The first gap of the optical superlattice 0.6 cos 2x + 0.8 cos 4x − 1.5 cos 6x + 0.8 cos 8x

An atom on the infinite line has H = −d²/dx² + V with V = 0.6 cos 2x + 0.8 cos 4x − 1.5 cos 6x + 0.8 cos 8x, of period π, in recoil units. Bound the gap between bands 1 and 2.

Bounds are rounded outwards (lower ones down, upper ones up). Percentages, and bounds on the gap for this V, come from the printed numbers.

V is even, so by Floquet theory gap n lies between the levels aₙ and bₙ that grow out of cos nx and sin nx. Here they are a₁ and b₁, of antiperiod π. Subdividing the period proves V ≥ v = −2.68, against −3.7 from the amplitudes alone.

a₁ is the lowest level among cos x, cos 3x, cos 5x, …, where
V cos x = 0.3 cos x + 0.7 cos 3x − 0.35 cos 5x − 0.35 cos 7x + 0.4 cos 9x
V cos 3x = 0.7 cos x − 0.75 cos 3x + 0.7 cos 5x + 0.4 cos 7x − 0.75 cos 9x + 0.4 cos 11x
V cos 5x = −0.35 cos x + 0.7 cos 3x + 0.3 cos 7x + 0.4 cos 9x − 0.75 cos 11x + 0.4 cos 13x
Twice the mean of f(H − E)g, for f and g up to cos 5x, is the matrix

  [1.3 − E, 0.7, −0.35]
  [0.7, 8.25 − E, 0.7]
  [−0.35, 0.7, 25 − E]

At E = 1.223 its pivots in Gaussian elimination (exact in sign) are 0.0770, 0.663 and −0.529. As one is negative, min–max gives a₁ < 1.223. On the omitted waves H − E ≥ q² + v − E, where q ≥ 7 is the wave number. So the Schur complement is at least the matrix minus Σ uuᵀ/(q² + v − E), with u each wave's column of couplings. For the lower bound take E = 1.216:

omitted | u | denominator
cos 7x | (−0.35, 0.4, 0.3) | 49 − 2.68 − 1.216 = 45.104
cos 9x | (0.4, −0.75, 0.4) | 81 − 2.68 − 1.216 = 77.104
cos 11x | (0, 0.4, −0.75) | 121 − 2.68 − 1.216 = 117.104
cos 13x | (0, 0, 0.4) | 169 − 2.68 − 1.216 = 165.104

The entries that change are
(1, 1): 0.084 − 0.1225/45.104 − 0.16/77.104 ≈ 0.079209
(1, 2): 0.7 + 0.14/45.104 + 0.3/77.104 ≈ 0.706995
(1, 3): −0.35 + 0.105/45.104 − 0.16/77.104 ≈ −0.349747
(2, 2): 7.034 − 0.16/45.104 − 0.5625/77.104 − 0.16/117.104 ≈ 7.021791
(2, 3): 0.7 − 0.12/45.104 + 0.3/77.104 + 0.3/117.104 ≈ 0.703792
(3, 3): 23.784 − 0.09/45.104 − 0.16/77.104 − 0.5625/117.104 − 0.16/165.104 ≈ 23.774157

The pivots become 0.0792, 0.711 and 1.66. As none is negative, a₁ ≥ 1.216.

b₁ is the lowest level among sin x, sin 3x, sin 5x, …, where
V sin x = −0.3 sin x − 0.1 sin 3x + 1.15 sin 5x − 1.15 sin 7x + 0.4 sin 9x
V sin 3x = −0.1 sin x + 0.75 sin 3x − 0.1 sin 5x + 0.4 sin 7x − 0.75 sin 9x + 0.4 sin 11x
V sin 5x = 1.15 sin x − 0.1 sin 3x + 0.3 sin 7x + 0.4 sin 9x − 0.75 sin 11x + 0.4 sin 13x
Up to sin 5x the matrix is

  [0.7 − E, −0.1, 1.15]
  [−0.1, 9.75 − E, −0.1]
  [1.15, −0.1, 25 − E]

At E = 0.645 its pivots are 0.0550, 8.92 and −0.135. As one is negative, b₁ < 0.645. For the lower bound take E = 0.613:

omitted | u | denominator
sin 7x | (−1.15, 0.4, 0.3) | 49 − 2.68 − 0.613 = 45.707
sin 9x | (0.4, −0.75, 0.4) | 81 − 2.68 − 0.613 = 77.707
sin 11x | (0, 0.4, −0.75) | 121 − 2.68 − 0.613 = 117.707
sin 13x | (0, 0, 0.4) | 169 − 2.68 − 0.613 = 165.707

The entries that change are
(1, 1): 0.087 − 1.3225/45.707 − 0.16/77.707 ≈ 0.056007
(1, 2): −0.1 + 0.46/45.707 + 0.3/77.707 ≈ −0.086075
(1, 3): 1.15 + 0.345/45.707 − 0.16/77.707 ≈ 1.155489
(2, 2): 9.137 − 0.16/45.707 − 0.5625/77.707 − 0.16/117.707 ≈ 9.124901
(2, 3): −0.1 − 0.12/45.707 + 0.3/77.707 + 0.3/117.707 ≈ −0.096216
(3, 3): 24.387 − 0.09/45.707 − 0.16/77.707 − 0.5625/117.707 − 0.16/165.707 ≈ 24.377228

The pivots become 0.0560, 8.99 and 0.224. As none is negative, b₁ ≥ 0.613.

So 0.571 ≤ a₁ − b₁ ≤ 0.61. With other numbers of waves in each sector:

waves | b₁ | a₁ | uncertainty/gap | time
1 | [0.606, 0.701] | [1.19, 1.31] | 36% | 2 ms
2 | [0.607, 0.699] | [1.215, 1.231] | 18% | 2 ms
3 | [0.613, 0.645] | [1.2165, 1.2229] | 6.4% | 2 ms
4 | [0.6150, 0.6170] | [1.2167, 1.2198] | 0.85% | 2 ms
5 | [0.615112, 0.615142] | [1.216810, 1.216835] | 0.0091% | 2 ms
6 | [0.6151130, 0.6151230] | [1.21681148, 1.21681182] | 0.0017% | 2 ms
7 | [0.61511321, 0.61511400] | [1.21681148, 1.21681181] | 0.00019% | 2 ms

The gap therefore lies in [0.60169748, 0.60169860].

A band's Wannier function is centred on x = 0 if its two edges have the same parity, and on π/2 otherwise (Kohn, Zak). Certified with up to 24 waves, and rounded outwards:

band | bottom | top | centre
1 | a₀ ≥ −0.11 | b₁ ≤ 0.62 | π/2
2 | a₁ ≥ 1.21 | b₂ ≤ 3.50 | π/2
3 | a₂ ≥ 4.40 | a₃ ≤ 8.29 | 0

Changing one amplitude:

amplitude of cos 8x | a₁ − b₁
−0.8 | [0.556, 0.557]
0 | [0.578, 0.579]
0.4 | [0.590, 0.591]
0.8 | [0.601, 0.602]
1.6 | [0.624, 0.625]
2.4 | [0.647, 0.648]